Delsarte–Yudin and Cohn–Woo three-point bounds for 21 particles on the sphere S⁷ with the image-screened repulsion 1/r − 1/√(r² + 2.25)

N = 21 classical particles lie on the unit sphere in ℝ⁸, and r is the chord between two. The energy E sums 1/r − 1/√(r² + 2.25) over all 210 pairs, and E₀ is its minimum.

Bounds are rounded outwards (lower ones down, upper ones up). The percentages that pairs and triples leave or close come from the printed bounds.

Write 1/r − 1/√(r² + 2.25) as f(t), with t = x·y = 1 − r²/2. The zonal polynomials of S⁷ are P₁ = t, P₂ = (8t² − 1)/7, P₃ = (10t³ − 3t)/7, P₄ = (40t⁴ − 20t² + 1)/21, … By the addition theorem, each structure factor S_k = 1 + (2/21) Σ_pairs P_k(t) is a sum of squares. For h = Σ c_k P_k,
E = 220.5 c₀ − 10.5 h(1) + Σ_pairs (f − h) + 10.5 Σ_(k≥1) c_k S_k,
so E₀ ≥ 220.5 c₀ − 10.5 h(1) if h ≤ f and c₁, c₂, … ≥ 0.

Where should h touch f? The uniform moments are ⟨t^j⟩ = 0, 1/8, 0, 3/80, … If S₁ to S_m vanished, a particle's 20 partners would have Σ t^j = 21⟨t^j⟩ − 1 = −1, 13/8, −1, −17/80, … up to j = m. Rule m, the Gauss or Radau quadrature for these sums, puts w partners at each root t of a polynomial. As f's derivatives are nonnegative, its Hermite interpolant there is an h ≤ f. Each has c_k ≥ 0, and proves E₀ ≥ 10.5 Σ w f. The last column is the rule's own 1 + Σ w P_(m+1)(t), which no real configuration can make negative. All entries are calculated from the unrounded t and w.
m | polynomial | t (w) | f(t) | lower bound | S_(m+1)
1 | 20t + 1 | −1/20 (20) | 0.2106 | 44.22 | −1.8
2 | (t + 1)(152t − 5) | −1 (1.61), 0.033 (18.39) | 0.1000, 0.2302 | 46.140 | −0.86
3 | 96t² + 56t − 5 | −0.662 (3.47), 0.079 (16.53) | 0.1249, 0.2424 | 46.613 | 1.7
At m = 4, the rule has a root outside (−1, 1). Rule 3 has S₅ = 1.5, S₆ = 0.54, S₇ = 0.90, S₈ = 1.1, S₉ = 1.1, and nothing negative up to k = 16, so by duality those degrees add nothing.

For an explicit h of degree 3, round the nodes to −0.7, −0.7, 0.1, 0.1 (doubled where h is tangent). Calculated unrounded and shown to 5 decimals, f's divided differences are
order 0: 0.12162, 0.12162, 0.24845, 0.24845
order 1: 0.08505, 0.15854, 0.29139
order 2: 0.09186, 0.16607
order 3: 0.09276
h = 0.12162 + 0.08505(t + 0.7) + 0.09186(t + 0.7)² + 0.09276(t + 0.7)²(t − 0.1)
= 0.22162 + 0.24612t + 0.21245t² + 0.09276t³
= 0.24818 + 0.27395 P₁ + 0.1859 P₂ + 0.06493 P₃.
Here f − h = (t + 0.7)²(t − 0.1)² f⁽⁴⁾(ξ)/24 ≥ 0, h(1) = 0.77296 and E₀ ≥ 46.60.

Could real particles follow rule 3? Call its shells A, B. The polynomials ℓ_a = Σ ℓ_ak P_k that are 1 on shell a and 0 on the others are 0.1062 − 1.3501 P₁, 0.8938 + 1.3501 P₁. Sums of their products would be uniform averages, so a pair in shell c, at t, would carry 21 Σ ℓ_ak ℓ_bk P_k(t)/n_k − ℓ_a(1)δ_bc − ℓ_b(1)δ_ac triangles with the other sides a and b, where n_k = 1, 8 counts harmonics. The table uses the unrounded t and ℓ.
ab on c | Gram determinant | count
AA on A | −0.895 | −0.443
AB on A | 0.186 | 2.917
BB on A | 0.541 | 13.608
AA on B | 0.186 | 0.613
AB on B | 0.541 | 2.861
BB on B | 0.982 | 12.664
The count is negative for AA on A. About one particle, each of its B partners would see others at azimuthal cosines −0.672 (×2.861), 0.073 (×12.664), so (from the unrounded values) their structure factors on S⁶ would start 0, 0, 0.2, 1.65, 1.5, 0.48.

For three distinct particles x, y, z let u = x·y, v = x·z, p = y·z − uv and q = (1 − u²)(1 − v²). The zonal polynomials of the azimuths about x become Q₀ = 1, Q₁ = p, Q₂ = (7p² − q)/6, Q₃ = (3p³ − pq)/2, Q₄ = (33p⁴ − 18p²q + q²)/16, Q₅ = (143p⁵ − 110p³q + 15pq²)/48, … Averaged over triples, M_k[i, j] = 19⟨u^i v^j Q_k⟩ + ⟨u^(i+j) (1 − u²)^k⟩ is positive semidefinite, by the same addition theorem, and the Gram determinant requires q ≥ p². A semidefinite program adds this up to total degree D, and interval arithmetic verifies its bound.
D | moments | nearest shells t (w) with w > 0.06, uncertified | lower bound | seconds
6 | 22 | −1 (0.3), −0.62 (3.2), 0.01 (7.6), 0.13 (9) | 46.657 | 0.1
8 | 40 | −0.75 (2.3), −0.14 (5.1), 0.11 (12.3), 0.4 (0.3) | 46.7646 | 0.5
10 | 66 | −1 (0.1), −0.73 (2.2), −0.46 (0.5), −0.02 (11.6), 0.2 (5.6) | 46.7757 | 0.96
12 | 101 | −0.91 (0.1), −0.7 (2.5), −0.13 (0.6), 0.004 (12.4), 0.23 (4.2) | 46.7814 | 1.1
14 | 146 | …, −0.7 (2.6), −0.42 (0.1), −0.001 (12.8), 0.13 (0.4), 0.23 (4) | 46.7819 | 13
16 | 203 | −1 (0.1), −0.7 (2.6), −0.11 (0.2), 0.001 (12.8), 0.23 (4.2) | 46.7822 | 38

The best of 1000 numerical descents has, numerically, 2 kinds of site (16 + 5). Its pairs lie at t = −0.809 (×5), −0.799 (×16), −0.375 (×8), 0 (×144), 0.174 (×16), 0.309 (×5), 0.312 (×16), where f = 0.1129, 0.1137, 0.1557, 0.2220, 0.2718, 0.3259, 0.3275 (at the unrounded t). Its verified energy gives 46.7822 ≤ E₀ ≤ 46.8209. Random positions average 55.058, so the correlation energy (the amount that the upper bound saves) is 8.237. Pairs alone leave 2.5% of the correlation energy. Triples close 21.2% of that at D = 6, 72.9% at D = 8, 78.3% at D = 10, 81.0% at D = 12, 81.2% at D = 14 and 81.4% at D = 16, leaving 0.47%.

At D = 8 the gain over pairs (uncertified) falls to 62% without M₀, 25% without M₁ and 61% without M₂. It stays above 95% without any one of q ≥ p², M₃ and M₄. At D = 16, S₁ to S₅ are 0, 0.0033, 0.055, 1.8, 1.1 in the relaxed optimum (where 0 means under 10⁻⁴) and 0, 0.0069, 0, 2.0, 0.91 in the trial. On the trial, the certificate's slack comes from M₃ (35%), M₂ (33%), penalized triangles (25%) and smaller terms (7%). No pair's slack can exceed the gap, so interval bounds on it show that a ground state has every r ≥ 0.33.